# A lower bound from sets of anticommuting Pauli strings: one N–N π bond and one lone pair of the molecule CN=N

The molecule CH₄N₂ (SMILES CN=N, with its heavy atoms numbered from the left). Bond lengths in Å: N2–N3 1.21. We keep 4 electrons in 3 atom-centred combinations of RHF/cc-pVDZ orbitals, and freeze the other 20. They are 1 = sp(N2), 2 = p(N2), 3 = p(N3). Only the Coulomb integrals (pp|qq) and the larger exchange integrals (pq|pq) are kept, and the mean field of the others is included in h.

H = Σ h_pq E_pq + ½ Σ (pq|rs) (E_pq E_rs − δ_qr E_ps), where E_pq = a†_p↑ a_q↑ + a†_p↓ a_q↓. It is defined by these rounded integrals, in units of 10 millihartree, with h_pq = h_qp and (pq|rs) = (qp|rs) = (rs|pq). Any others are zero.
h11 = −228, h22 = −209, h33 = −157, h23 = −18
(11|11) = 77, (11|22) = 64, (11|33) = 34, (22|22) = 73, (22|33) = 38, (33|33) = 71
(12|12) = 7

Proved bounds are rounded outwards, and the gaps between them come from the printed numbers. Means, estimates and other approximate numbers below are rounded one at a time, so a list of them can miss its exact total in the last digit, and one that shows as zero may just be small. The bounds and gains that are used to compare choices come from unrounded coefficients, so a proof with rounded ones can differ from them. Choices that are combined are tuned again together, so their gains do not simply add.

The aim is to bound the lowest energy E with two up and two down electrons from below, mainly by using which terms of H anticommute.

## Pauli strings

Give each spin orbital a qubit, and write a string as its 3 up qubits, a dot and its 3 down qubits. The Jordan–Wigner mapping turns an occupation into (1 − Z)/2, and a hop a†_p a_q + a†_q a_p into (XZ…ZX + YZ…ZY)/2, running from p to q. With fixed numbers of up and down electrons, exchanging X and Y in a half that has an even number of each, as all of ours do, leaves a string's mean unchanged, and so does exchanging the two halves, in a ground state that is even or odd under reversing all spins. So we may add up the coefficients of such equivalent strings, and later use whichever of them is convenient. Then E is the mean, in that ground state, of
−406.25 + 95 ZII·III + 74 IZI·III + 49.5 IIZ·III + 28.5 ZZI·III + 17 ZIZ·III + 19.25 ZII·ZII + 32 ZII·IZI + 17 ZII·IIZ + 19 IZZ·III + 18.25 IZI·IZI + 19 IZI·IIZ + 17.75 IIZ·IIZ − 36 IXX·III + 7 XXI·XXI

Each string P has P² = 1, so 1 ± P = (1 ± P)²/2 is a square. Bounding every string by itself gives E ≥ −406.25 − 449.25 = −855.5.

## A trial state

H is small enough to diagonalize numerically, so we use the ground state and its energy to choose a short trial state, allowing up to nine configurations and 36 determinants in all. For an upper bound, mix these configurations, where |2↑↓⟩ means a†_1↑ a†_1↓ a†_2↑ a†_3↓ acting on the vacuum, and so on:
φ1 = |2↑↓⟩ − |2↓↑⟩
φ2 = |202⟩
φ3 = |220⟩
The determinant |2↑↓⟩ has the energy −2·228 − 209 − 157 + 77 + 2·64 + 2·34 + 38 − 7 = −518. By the Slater–Condon rules, the lower triangle of ⟨φi|H + 518|φj⟩ is
φ1: 0
φ2: −36, 32
φ3: −36, 0, 36
Take ψ = 10 φ1 + 7 φ2 + 6 φ3. Then ⟨ψ|H + 518|ψ⟩ = −6496 and ⟨ψ|ψ⟩ = 285, so E ≤ −518 − 6496/285 ≤ −540.79.

## Using the numbers of electrons

A term c P wastes |c| + c ⟨P⟩, which we work out, like the later slacks and sums of squares, from unrounded means. In ψ, the strings with only Z waste about 304.5, and the others waste 10.2. But the numbers of electrons are fixed, so
M↑ = 1 + ZII·III + IZI·III + IIZ·III
is zero. So we can add ½ (M B + B M) for any B, which is the product M B without the pairs of strings that anticommute. Each string in B adds its coefficient to all its products with a single Z, so it can reduce several of them at once. We can also subtract a product (1 ± P)(1 ± P′) of commuting strings, which is a square, and wastes little if one factor nearly vanishes in ψ. We let B have a constant, each single Z and each hop with a nonzero (pq|rr), and allow every product in which P and P′ are single Z, or are ZZ that share a Z. We expect good multiples to cancel the strings whose signs are wrong for ψ, and to leave large ones with the right sign, as the next step will need those. To find the multiples, we don't use ψ, but look ahead, and tune them for a high bound together with sets of anticommuting strings of any size, with a small penalty on the products. We keep those multiples throughout, though others may suit single strings or pairs better. With multiples that were tuned numerically, together with anticommuting sets, adding
M↑ (−45 − 17.75 ZII·III − 10.75 IZI·III − 0.25 IIZ·III − 13.75 III·ZII − 18.25 III·IZI − 4.25 III·IIZ)
and subtracting
5.5(1 + ZII·III)(1 + III·ZII) + (1 − ZIZ·III)(1 − ZII·IIZ) + 5.75(1 + IZZ·III)(1 + IZI·IIZ)
leaves the constant −492.25 and these strings.

| string | coefficient | mean in ψ |
| --- | --- | --- |
| ZII·III | 7.5 | −1.00 |
| IZZ·III | 2.25 | −1.00 |
| IZI·IIZ | −9.25 | 0.40 |
| IIZ·IIZ | 6.75 | −0.40 |
| IXX·III | −36 | 0.91 |
| XXI·XXI | 7 | 0.00 |

The products waste about 0.5. Now the strings with only Z waste about 9.5 and the others 10.2, and bounding each by itself gives E ≥ −492.25 − 68.75 = −561.

## Pairs of anticommuting strings

Two strings anticommute when the number of places at which they have different letters, neither of them I, is odd. If all the strings in A = Σ c P anticommute with each other, their cross terms cancel and A² = Σ c². So for any r ≥ √(Σ c²), r + A ≥ (r + A)²/2r ≥ 0, and the whole set costs r in place of Σ |c|. We take r to be that root, rounded up. A small term x that joins a large term z then adds only about x²/2z. So we expect a string whose mean is small to do best with a partner that is large and already has the right sign. A large string can be divided among several sets, and it is best divided in proportion to the sizes of its partners.

Searching numerically through the six inequivalent pairs for the best bound, and then dropping any that add little, gives these.

| set | r | slack in ψ |
| --- | --- | --- |
| −9.25 IZI·IIZ − 20.8 IXX·III | 22.77 | 0.06 |
| 6.75 IIZ·IIZ − 15.2 IXX·III | 16.64 | 0.05 |
| 7.5 ZII·III + 5.4 XXI·XXI | 9.25 | 1.75 |
| 2.25 IZZ·III + 1.6 XXI·XXI | 2.77 | 0.52 |

Hence E ≥ −492.25 − 22.77 − 16.64 − 9.25 − 2.77 = −543.68.

## Larger sets

The same square shows that the means of anticommuting strings obey the uncertainty relation Σ ⟨P⟩² ≤ 1. The bound above, with its best shares, would be reached if each string had the mean −c/r of its set, or ±1 outside any set. A larger set can help only if those means break the relation. Repeat the numerical search, with sets of any size. Its result includes one larger set. The table has that one. The last column is what each would add alone to the pairs' bound (computed, not proved).

| source | strings | means that reach the bound | their sum of squares | the same sum in ψ | gain |
| --- | --- | --- | --- | --- | --- |
| the search | IZI·IIZ, IXX·III, YYI·XXI | 0.41, 0.91, −0.58 | 1.34 | 1.00 | 1.5 |

In full, that search gives these sets.

| set | r | slack in ψ |
| --- | --- | --- |
| 6.75 IIZ·IIZ − 13.9 IXX·III | 15.46 | 0.06 |
| 7.5 ZII·III + 1.7 XXI·XXI | 7.7 | 0.20 |
| −9.25 IZI·IIZ − 22.1 IXX·III + 5.3 YYI·XXI | 24.54 | 0.65 |

That leaves, outside any set,
2.25 IZZ·III
whose sizes add up to 2.25, with a slack of about 0.00 in ψ.
Hence E ≥ −492.25 − 15.46 − 7.7 − 24.54 − 2.25 = −542.2.

## Result

So −542.20 ≤ E ≤ −540.79 is proved for this Hamiltonian. The window is 1.41 wide (about 14 millihartree). Diagonalizing in floating point gives E ≈ −540.90, which isn't part of the proof.

# The same method for one N–N π bond and one lone pair of the molecule CN=N with its N2–N3 bond stretched to 1.40 Å

The molecule CH₄N₂ (SMILES CN=N, with its heavy atoms numbered from the left), with its N2–N3 bond stretched from 1.21 to 1.40 Å. We keep 4 electrons in 3 atom-centred combinations of RHF/cc-pVDZ orbitals, and freeze the other 20. They are 1 = sp(N2), 2 = p(N2), 3 = p(N3). Only the Coulomb integrals (pp|qq) and the larger exchange integrals (pq|pq) are kept, and the mean field of the others is included in h.

H = Σ h_pq E_pq + ½ Σ (pq|rs) (E_pq E_rs − δ_qr E_ps), where E_pq = a†_p↑ a_q↑ + a†_p↓ a_q↓. It is defined by these rounded integrals, in units of 10 millihartree, with h_pq = h_qp and (pq|rs) = (qp|rs) = (rs|pq). Any others are zero.
h11 = −229, h22 = −202, h33 = −147, h23 = −13
(11|11) = 78, (11|22) = 64, (11|33) = 31, (22|22) = 71, (22|33) = 34, (33|33) = 69
(12|12) = 8

The aim is to bound the lowest energy E with two up and two down electrons from below, mainly by using which terms of H anticommute.

## Pauli strings

Give each spin orbital a qubit, and write a string as its 3 up qubits, a dot and its 3 down qubits. With fixed numbers of up and down electrons, exchanging X and Y in a half that has an even number of each, as all of ours do, leaves a string's mean unchanged, and so does exchanging the two halves, in a ground state that is even or odd under reversing all spins. So we may add up the coefficients of such equivalent strings, and later use whichever of them is convenient. Then E is the mean, in that ground state, of
−398.5 + 99 ZII·III + 72.5 IZI·III + 47.5 IIZ·III + 28 ZZI·III + 15.5 ZIZ·III + 19.5 ZII·ZII + 32 ZII·IZI + 15.5 ZII·IIZ + 17 IZZ·III + 17.75 IZI·IZI + 17 IZI·IIZ + 17.25 IIZ·IIZ − 26 IXX·III + 8 XXI·XXI

Bounding every string by itself gives E ≥ −398.5 − 432.5 = −831.

## A trial state

H is small enough to diagonalize numerically, so we use the ground state and its energy to choose a short trial state, allowing up to nine configurations and 36 determinants in all. For an upper bound, mix these configurations, where |2↑↓⟩ means a†_1↑ a†_1↓ a†_2↑ a†_3↓ acting on the vacuum, and so on:
φ1 = |2↑↓⟩ − |2↓↑⟩
φ2 = |202⟩
φ3 = |220⟩
The determinant |2↑↓⟩ has the energy −2·229 − 202 − 147 + 78 + 2·64 + 2·31 + 34 − 8 = −513. By the Slater–Condon rules, the lower triangle of ⟨φi|H + 513|φj⟩ is
φ1: 0
φ2: −26, 32
φ3: −26, 0, 40
Take ψ = 10 φ1 + 6 φ2 + 5 φ3. Then ⟨ψ|H + 513|ψ⟩ = −3568 and ⟨ψ|ψ⟩ = 261, so E ≤ −513 − 3568/261 ≤ −526.67.

## Using the numbers of electrons

A term c P wastes |c| + c ⟨P⟩, which we work out, like the later slacks and sums of squares, from unrounded means. In ψ, the strings with only Z waste about 292.2, and the others waste 12.1. But the numbers of electrons are fixed, so
M↑ = 1 + ZII·III + IZI·III + IIZ·III
is zero. So we can add ½ (M B + B M) for any B, which is the product M B without the pairs of strings that anticommute. With multiples that were tuned numerically, together with anticommuting sets, adding
M↑ (−43.75 − 17 ZII·III − 11 IZI·III − 0.5 IIZ·III − 14.25 III·ZII − 17.75 III·IZI − 3.25 III·IIZ)
and subtracting
5.25(1 + ZII·III)(1 + III·ZII) + 2(1 − ZIZ·III)(1 − ZII·IIZ) + 3.5(1 + IZZ·III)(1 + IZI·IIZ)
leaves the constant −481.5 and these strings.

| string | coefficient | mean in ψ |
| --- | --- | --- |
| ZII·III | 13.5 | −1.00 |
| IZZ·III | 2 | −1.00 |
| IZI·IIZ | −7.5 | 0.53 |
| IIZ·IIZ | 8.5 | −0.53 |
| IXX·III | −26 | 0.84 |
| XXI·XXI | 8 | 0.00 |

The products waste about 0.8. Now the strings with only Z waste about 7.5 and the others 12.1, and bounding each by itself gives E ≥ −481.5 − 65.5 = −547.

## Pairs of anticommuting strings

Searching numerically through the six inequivalent pairs for the best bound, and then dropping any that add little, gives these.

| set | r | slack in ψ |
| --- | --- | --- |
| −7.5 IZI·IIZ − 12.2 IXX·III | 14.33 | 0.05 |
| 8.5 IIZ·IIZ − 13.8 IXX·III | 16.21 | 0.05 |
| 13.5 ZII·III + 7 XXI·XXI | 15.21 | 1.71 |
| 2 IZZ·III + XXI·XXI | 2.24 | 0.24 |

Hence E ≥ −481.5 − 14.33 − 16.21 − 15.21 − 2.24 = −529.49.

## Larger sets

Repeat the numerical search, with sets of any size. Its result includes one larger set. The table has that one. The last column is what each would add alone to the pairs' bound (computed, not proved).

| source | strings | means that reach the bound | their sum of squares | the same sum in ψ | gain |
| --- | --- | --- | --- | --- | --- |
| the search | IZI·IIZ, IXX·III, YYI·XXI | 0.52, 0.85, −0.46 | 1.21 | 0.99 | 0.9 |

In full, that search gives these sets.

| set | r | slack in ψ |
| --- | --- | --- |
| 8.5 IIZ·IIZ − 12.9 IXX·III | 15.45 | 0.05 |
| 13.5 ZII·III + 3.8 XXI·XXI | 14.03 | 0.53 |
| −7.5 IZI·IIZ − 13.1 IXX·III + 4.2 YYI·XXI | 15.67 | 0.63 |

That leaves, outside any set,
2 IZZ·III
whose sizes add up to 2, with a slack of about 0.00 in ψ.
Hence E ≥ −481.5 − 15.45 − 14.03 − 15.67 − 2 = −528.65.

## Result

So −528.65 ≤ E ≤ −526.67 is proved for this Hamiltonian. The window is 1.98 wide (about 20 millihartree). Diagonalizing in floating point gives E ≈ −526.77, which isn't part of the proof.

# The same method for one N–N π bond and one lone pair of the molecule CN=N with its N2–N3 bond stretched to 1.70 Å

The molecule CH₄N₂ (SMILES CN=N, with its heavy atoms numbered from the left), with its N2–N3 bond stretched from 1.21 to 1.70 Å. We keep 4 electrons in 3 atom-centred combinations of RHF/cc-pVDZ orbitals, and freeze the other 20. They are 1 = sp(N2), 2 = p(N2), 3 = p(N3). Only the Coulomb integrals (pp|qq) and the larger exchange integrals (pq|pq) are kept, and the mean field of the others is included in h.

H = Σ h_pq E_pq + ½ Σ (pq|rs) (E_pq E_rs − δ_qr E_ps), where E_pq = a†_p↑ a_q↑ + a†_p↓ a_q↓. It is defined by these rounded integrals, in units of 10 millihartree, with h_pq = h_qp and (pq|rs) = (qp|rs) = (rs|pq). Any others are zero.
h11 = −225, h22 = −189, h33 = −138, h23 = −8
(11|11) = 80, (11|22) = 64, (11|33) = 27, (22|22) = 69, (22|33) = 29, (33|33) = 66
(12|12) = 9

The aim is to bound the lowest energy E with two up and two down electrons from below, mainly by using which terms of H anticommute.

## Pauli strings

Give each spin orbital a qubit, and write a string as its 3 up qubits, a dot and its 3 down qubits. With fixed numbers of up and down electrons, exchanging X and Y in a half that has an even number of each, as all of ours do, leaves a string's mean unchanged, and so does exchanging the two halves, in a ground state that is even or odd under reversing all spins. So we may add up the coefficients of such equivalent strings, and later use whichever of them is convenient. Then E is the mean, in that ground state, of
−382.75 + 98.5 ZII·III + 66 IZI·III + 49 IIZ·III + 27.5 ZZI·III + 13.5 ZIZ·III + 20 ZII·ZII + 32 ZII·IZI + 13.5 ZII·IIZ + 14.5 IZZ·III + 17.25 IZI·IZI + 14.5 IZI·IIZ + 16.5 IIZ·IIZ − 16 IXX·III + 9 XXI·XXI

Bounding every string by itself gives E ≥ −382.75 − 407.75 = −790.5.

## A trial state

H is small enough to diagonalize numerically, so we use the ground state and its energy to choose a short trial state, allowing up to nine configurations and 36 determinants in all. For an upper bound, mix these configurations, where |2↑↓⟩ means a†_1↑ a†_1↓ a†_2↑ a†_3↓ acting on the vacuum, and so on:
φ1 = |2↑↓⟩ − |2↓↑⟩
φ2 = |202⟩
φ3 = |220⟩
The determinant |2↑↓⟩ has the energy −2·225 − 189 − 138 + 80 + 2·64 + 2·27 + 29 − 9 = −495. By the Slater–Condon rules, the lower triangle of ⟨φi|H + 495|φj⟩ is
φ1: 0
φ2: −16, 23
φ3: −16, 0, 54
Take ψ = 20 φ1 + 11 φ2 + 5 φ3. Then ⟨ψ|H + 495|ψ⟩ = −6107 and ⟨ψ|ψ⟩ = 946, so E ≤ −495 − 6107/946 ≤ −501.45.

## Using the numbers of electrons

A term c P wastes |c| + c ⟨P⟩, which we work out, like the later slacks and sums of squares, from unrounded means. In ψ, the strings with only Z waste about 274.9, and the others waste 14.2. But the numbers of electrons are fixed, so
M↑ = 1 + ZII·III + IZI·III + IIZ·III
is zero. So we can add ½ (M B + B M) for any B, which is the product M B without the pairs of strings that anticommute. With multiples that were tuned numerically, together with anticommuting sets, adding
M↑ (−41 − 19.75 ZII·III − 7.75 IZI·III − 1.5 IIZ·III − 14.75 III·ZII − 17.25 III·IZI − 6.5 III·IIZ)
and subtracting
5.25(1 + ZII·III)(1 + III·ZII) + 7.75(1 − ZIZ·III)(1 − ZII·IIZ)
leaves the constant −465.75 and these strings.

| string | coefficient | mean in ψ |
| --- | --- | --- |
| ZII·III | 12.5 | −1.00 |
| IZZ·III | 5.25 | −1.00 |
| IZI·IIZ | −9.25 | 0.69 |
| IIZ·IIZ | 2.25 | −0.69 |
| IXX·III | −16 | 0.68 |
| XXI·XXI | 9 | 0.00 |

The products waste about 0.8. Now the strings with only Z waste about 3.5 and the others 14.2, and bounding each by itself gives E ≥ −465.75 − 54.25 = −520.

## Pairs of anticommuting strings

Searching numerically through the six inequivalent pairs for the best bound, and then dropping any that add little, gives these.

| set | r | slack in ψ |
| --- | --- | --- |
| −9.25 IZI·IIZ − 12.9 IXX·III | 15.88 | 0.76 |
| 2.25 IIZ·IIZ − 3.1 IXX·III | 3.84 | 0.19 |
| 12.5 ZII·III + 6.3 XXI·XXI | 14 | 1.50 |
| 5.25 IZZ·III + 2.7 XXI·XXI | 5.91 | 0.66 |

Hence E ≥ −465.75 − 15.88 − 3.84 − 14 − 5.91 = −505.38.

## Larger sets

Repeat the numerical search, with sets of any size. Its result includes one larger set. The table has that one. The last column is what each would add alone to the pairs' bound (computed, not proved).

| source | strings | means that reach the bound | their sum of squares | the same sum in ψ | gain |
| --- | --- | --- | --- | --- | --- |
| the search | IZI·IIZ, IXX·III, YYI·XXI | 0.58, 0.81, −0.45 | 1.20 | 0.94 | 1.0 |

In full, that search gives these sets.

| set | r | slack in ψ |
| --- | --- | --- |
| 2.25 IIZ·IIZ − 2.9 IXX·III | 3.68 | 0.16 |
| 12.5 ZII·III + 3.3 XXI·XXI | 12.93 | 0.43 |
| 5.25 IZZ·III + 1.4 XXI·XXI | 5.44 | 0.19 |
| −9.25 IZI·IIZ − 13.1 IXX·III + 4.3 YYI·XXI | 16.61 | 1.35 |

Hence E ≥ −465.75 − 3.68 − 12.93 − 5.44 − 16.61 = −504.41.

## Result

So −504.41 ≤ E ≤ −501.45 is proved for this Hamiltonian. The window is 2.96 wide (about 30 millihartree). Diagonalizing in floating point gives E ≈ −501.57, which isn't part of the proof.

# The same method for one C–C π bond and one C–F σ bond of tetrafluoroethylene

Tetrafluoroethylene (C₂F₄, SMILES FC(F)=C(F)F, with its heavy atoms numbered from the left). Bond lengths in Å: C2–F3 1.32; C2–C4 1.33. We keep 4 electrons in 4 atom-centred combinations of RHF/6-31G orbitals, and freeze the other 44. They are 1 = sp(C2→F3), 2 = sp(F3→C2), 3 = p(C2), 4 = p(C4). Only the Coulomb integrals (pp|qq) and the larger exchange integrals (pq|pq) are kept, and the mean field of the others is included in h.

H = Σ h_pq E_pq + ½ Σ (pq|rs) (E_pq E_rs − δ_qr E_ps), where E_pq = a†_p↑ a_q↑ + a†_p↓ a_q↓. It is defined by these rounded integrals, in units of 10 millihartree, with h_pq = h_qp and (pq|rs) = (qp|rs) = (rs|pq). Any others are zero.
h11 = −203, h22 = −251, h33 = −177, h44 = −138, h12 = −55, h34 = −19
(11|11) = 78, (11|22) = 57, (11|33) = 61, (11|44) = 32, (22|22) = 117, (22|33) = 41, (22|44) = 25, (33|33) = 63, (33|44) = 34, (44|44) = 63
(13|13) = 6

The aim is to bound the lowest energy E with two up and two down electrons from below, mainly by using which terms of H anticommute.

## Pauli strings

Give each spin orbital a qubit, and write a string as its 4 up qubits, a dot and its 4 down qubits. With fixed numbers of up and down electrons, exchanging X and Y in a half that has an even number of each, as all of ours do, leaves a string's mean unchanged, and so does exchanging the two halves, in a ground state that is even or odd under reversing all spins. So we may add up the coefficients of such equivalent strings, and later use whichever of them is convenient. Then E is the mean, in that ground state, of
−441.75 + 17 ZIII·IIII + 69.5 IZII·IIII + 12.5 IIZI·IIII + 15.5 IIIZ·IIII + 28.5 ZZII·IIII + 27.5 ZIZI·IIII + 16 ZIIZ·IIII + 19.5 ZIII·ZIII + 28.5 ZIII·IZII + 30.5 ZIII·IIZI + 16 ZIII·IIIZ + 20.5 IZZI·IIII + 12.5 IZIZ·IIII + 29.25 IZII·IZII + 20.5 IZII·IIZI + 12.5 IZII·IIIZ + 17 IIZZ·IIII + 15.75 IIZI·IIZI + 17 IIZI·IIIZ + 15.75 IIIZ·IIIZ − 110 XXII·IIII − 38 IIXX·IIII + 6 XZXI·XZXI

Bounding every string by itself gives E ≥ −441.75 − 595.75 = −1037.5.

## A trial state

H is small enough to diagonalize numerically, so we use the ground state and its energy to choose a short trial state, allowing up to nine configurations and 36 determinants in all. For an upper bound, mix these configurations, where |02↑↓⟩ means a†_2↑ a†_2↓ a†_3↑ a†_4↓ acting on the vacuum, and so on:
φ1 = |↑↓↑↓⟩ − |↑↓↓↑⟩ − |↓↑↑↓⟩ + |↓↑↓↑⟩
φ2 = |02↑↓⟩ − |02↓↑⟩
φ3 = |20↑↓⟩ − |20↓↑⟩
φ4 = |↑↓02⟩ − |↓↑02⟩
φ5 = |0202⟩
φ6 = |2002⟩
φ7 = |↑↓20⟩ − |↓↑20⟩
φ8 = |0220⟩
φ9 = |2020⟩
The determinant |↑↓↑↓⟩ has the energy −203 − 251 − 177 − 138 + 57 + 61 + 32 + 41 + 25 + 34 − 6 = −525. By the Slater–Condon rules, the lower triangle of ⟨φi|H + 525|φj⟩ is
φ1: 12
φ2: −220, −18
φ3: −220, 0, 192
φ4: −76, 0, 0, 58
φ5: 0, −38, 0, −110, 27
φ6: 0, 0, −38, −110, 0, 112
φ7: −76, 0, 0, 0, 0, 0, 70
φ8: 0, −38, 0, 0, 0, 0, −110, 13
φ9: 0, 0, −38, 0, 0, 0, −110, 0, 138
Take ψ = 16 φ1 + 20 φ2 + 9 φ3 + 11 φ4 + 13 φ5 + 7 φ6 + 11 φ7 + 14 φ8 + 6 φ9. Then ⟨ψ|H + 525|ψ⟩ = −359917 and ⟨ψ|ψ⟩ = 2920, so E ≤ −525 − 359917/2920 ≤ −648.25.

## Using the numbers of electrons

A term c P wastes |c| + c ⟨P⟩, which we work out, like the later slacks and sums of squares, from unrounded means. In ψ, the strings with only Z waste about 373.7, because they can't all take their best signs at once, and the others waste 15.5. But the numbers of electrons are fixed, so
M↑ = ZIII·IIII + IZII·IIII + IIZI·IIII + IIIZ·IIII
is zero. So we can add ½ (M B + B M) for any B, which is the product M B without the pairs of strings that anticommute. With multiples that were tuned numerically, together with anticommuting sets, adding
M↑ (−15.5 − 14.75 ZIII·IIII − 9.5 IZII·IIII − 12.75 IIZI·IIII − 3 IIIZ·IIII − 17.75 IIII·ZIII − 8.75 IIII·IZII − 12.75 IIII·IIZI − 3.75 IIII·IIIZ)
and subtracting
1.5(1 + ZIII·IIII)(1 + IZII·IIII) + 14.5(1 + IZII·IIII)(1 + IIII·IZII) + (1 − IIZI·IIII)(1 − IIII·IIZI) + 1.75(1 + ZZII·IIII)(1 + ZIII·ZIII) + 0.25(1 + ZZII·IIII)(1 + ZIII·IZII) + 0.25(1 + IIZZ·IIII)(1 + IIZI·IIZI) + 0.5(1 + IIZZ·IIII)(1 + IIZI·IIIZ)
leaves the constant −501.5 and these strings.

| string | coefficient | mean in ψ |
| --- | --- | --- |
| IZII·IIII | 23.5 | −0.31 |
| IIZI·IIII | −1 | 0.00 |
| ZZII·IIII | 0.75 | −1.00 |
| ZIIZ·IIII | −1.75 | 0.01 |
| ZIII·IIIZ | −5.5 | 0.01 |
| IZZI·IIII | −1.75 | 0.01 |
| IZII·IZII | 5.75 | −0.03 |
| IZII·IIZI | −1 | 0.01 |
| IIZZ·IIII | 0.5 | −1.00 |
| IIZI·IIZI | 1.75 | −0.36 |
| IIZI·IIIZ | −0.25 | 0.36 |
| IIIZ·IIIZ | 11.5 | −0.36 |
| XXII·IIII | −110 | 0.94 |
| IIXX·IIII | −38 | 0.93 |
| XZXI·XZXI | 6 | 0.00 |

The products waste about 5.6. Now the strings with only Z waste about 41.2 and the others 15.5, and bounding each by itself gives E ≥ −501.5 − 209 = −710.5.

## Pairs of anticommuting strings

Searching numerically through the 24 inequivalent pairs for the best bound, and then dropping any that add little, gives these.

| set | r | slack in ψ |
| --- | --- | --- |
| 23.5 IZII·IIII − 59.5 XXII·IIII | 63.98 | 0.84 |
| −5.5 ZIII·IIIZ − 13.9 XXII·IIII | 14.95 | 1.85 |
| −1.75 IZZI·IIII − 4.4 XXII·IIII | 4.74 | 0.59 |
| 5.75 IZII·IZII − 14.5 XXII·IIII | 15.6 | 1.82 |
| −IZII·IIZI − 2.5 XXII·IIII | 2.7 | 0.34 |
| −IIZI·IIII − 2.4 IIXX·IIII | 2.6 | 0.37 |
| −1.75 ZIIZ·IIII − 4.2 IIXX·IIII | 4.55 | 0.61 |
| 1.75 IIZI·IIZI − 4.2 IIXX·IIII | 4.55 | 0.00 |
| 11.5 IIIZ·IIIZ − 27.2 IIXX·IIII | 29.54 | 0.04 |
| −15.2 XXII·IIII + 6 XZXI·XZXI | 16.35 | 2.11 |

That leaves, outside any set,
0.75 ZZII·IIII + 0.5 IIZZ·IIII − 0.25 IIZI·IIIZ
whose sizes add up to 1.5, with a slack of about 0.16 in ψ.
Hence E ≥ −501.5 − 63.98 − 14.95 − 4.74 − 15.6 − 2.7 − 2.6 − 4.55 − 4.55 − 29.54 − 16.35 − 1.5 = −662.56.

## Larger sets

Repeat the numerical search, with sets of any size. Its result includes five larger sets. The table has the three with the largest r, and for comparison four random sets, cut to their three largest strings. The last column is what each would add alone to the pairs' bound (computed, not proved).

| source | strings | means that reach the bound | their sum of squares | the same sum in ψ | gain |
| --- | --- | --- | --- | --- | --- |
| the search | ZIII·IIIZ, XXII·IIII, XZXI·XZXI | 0.37, 0.93, −0.37 | 1.14 | 0.88 | 1.2 |
| the search | ZIIZ·IIII, XXII·IIII, XZXI·XZXI | 0.39, 0.93, −0.37 | 1.15 | 0.88 | 0.6 |
| the search | IZZI·IIII, XXII·IIII, XZXI·XZXI | 0.37, 0.93, −0.37 | 1.14 | 0.88 | 0.5 |
| random | ZIIZ·IIII, IIXX·IIII, YZYI·XZXI | 0.39, 0.92, −0.37 | 1.14 | 0.87 | 0.4 |
| random | IZZI·IIII, IIXX·IIII, YZYI·XZXI | 0.37, 0.92, −0.37 | 1.12 | 0.87 | 0.2 |
| random | IZII·IIZI, XXII·IIII, XZXI·XZXI | 0.37, 0.93, −0.37 | 1.14 | 0.88 | 0.3 |
| random | IIZI·IIIZ, IIXX·IIII, YZYI·XZXI | 1.00, 0.92, −0.37 | 1.98 | 1.00 | 0.2 |

In full, that search gives these sets.

| set | r | slack in ψ |
| --- | --- | --- |
| 23.5 IZII·IIII − 63.5 XXII·IIII | 67.71 | 0.82 |
| 5.75 IZII·IZII − 15.6 XXII·IIII | 16.63 | 1.82 |
| 1.75 IIZI·IIZI − 4.6 IIXX·IIII | 4.93 | 0.01 |
| 11.5 IIIZ·IIIZ − 30.4 IIXX·IIII | 32.51 | 0.03 |
| −1.75 ZIIZ·IIII − 5.4 XXII·IIII + XZXI·XZXI | 5.77 | 0.69 |
| −5.5 ZIII·IIIZ − 17 XXII·IIII + 3 XZXI·XZXI | 18.12 | 2.12 |
| −1.75 IZZI·IIII − 5.4 XXII·IIII + XZXI·XZXI | 5.77 | 0.69 |
| −IZII·IIZI − 3.1 XXII·IIII + 0.5 XZXI·XZXI | 3.3 | 0.38 |
| −IIZI·IIII − 3 IIXX·IIII + 0.5 YZYI·XZXI | 3.21 | 0.42 |

That leaves, outside any set,
0.75 ZZII·IIII + 0.5 IIZZ·IIII − 0.25 IIZI·IIIZ
whose sizes add up to 1.5, with a slack of about 0.16 in ψ.
Hence E ≥ −501.5 − 67.71 − 16.63 − 4.93 − 32.51 − 5.77 − 18.12 − 5.77 − 3.3 − 3.21 − 1.5 = −660.95.

## Result

So −660.95 ≤ E ≤ −648.25 is proved for this Hamiltonian. The window is 12.70 wide (about 127 millihartree). Diagonalizing in floating point gives E ≈ −648.38, which isn't part of the proof.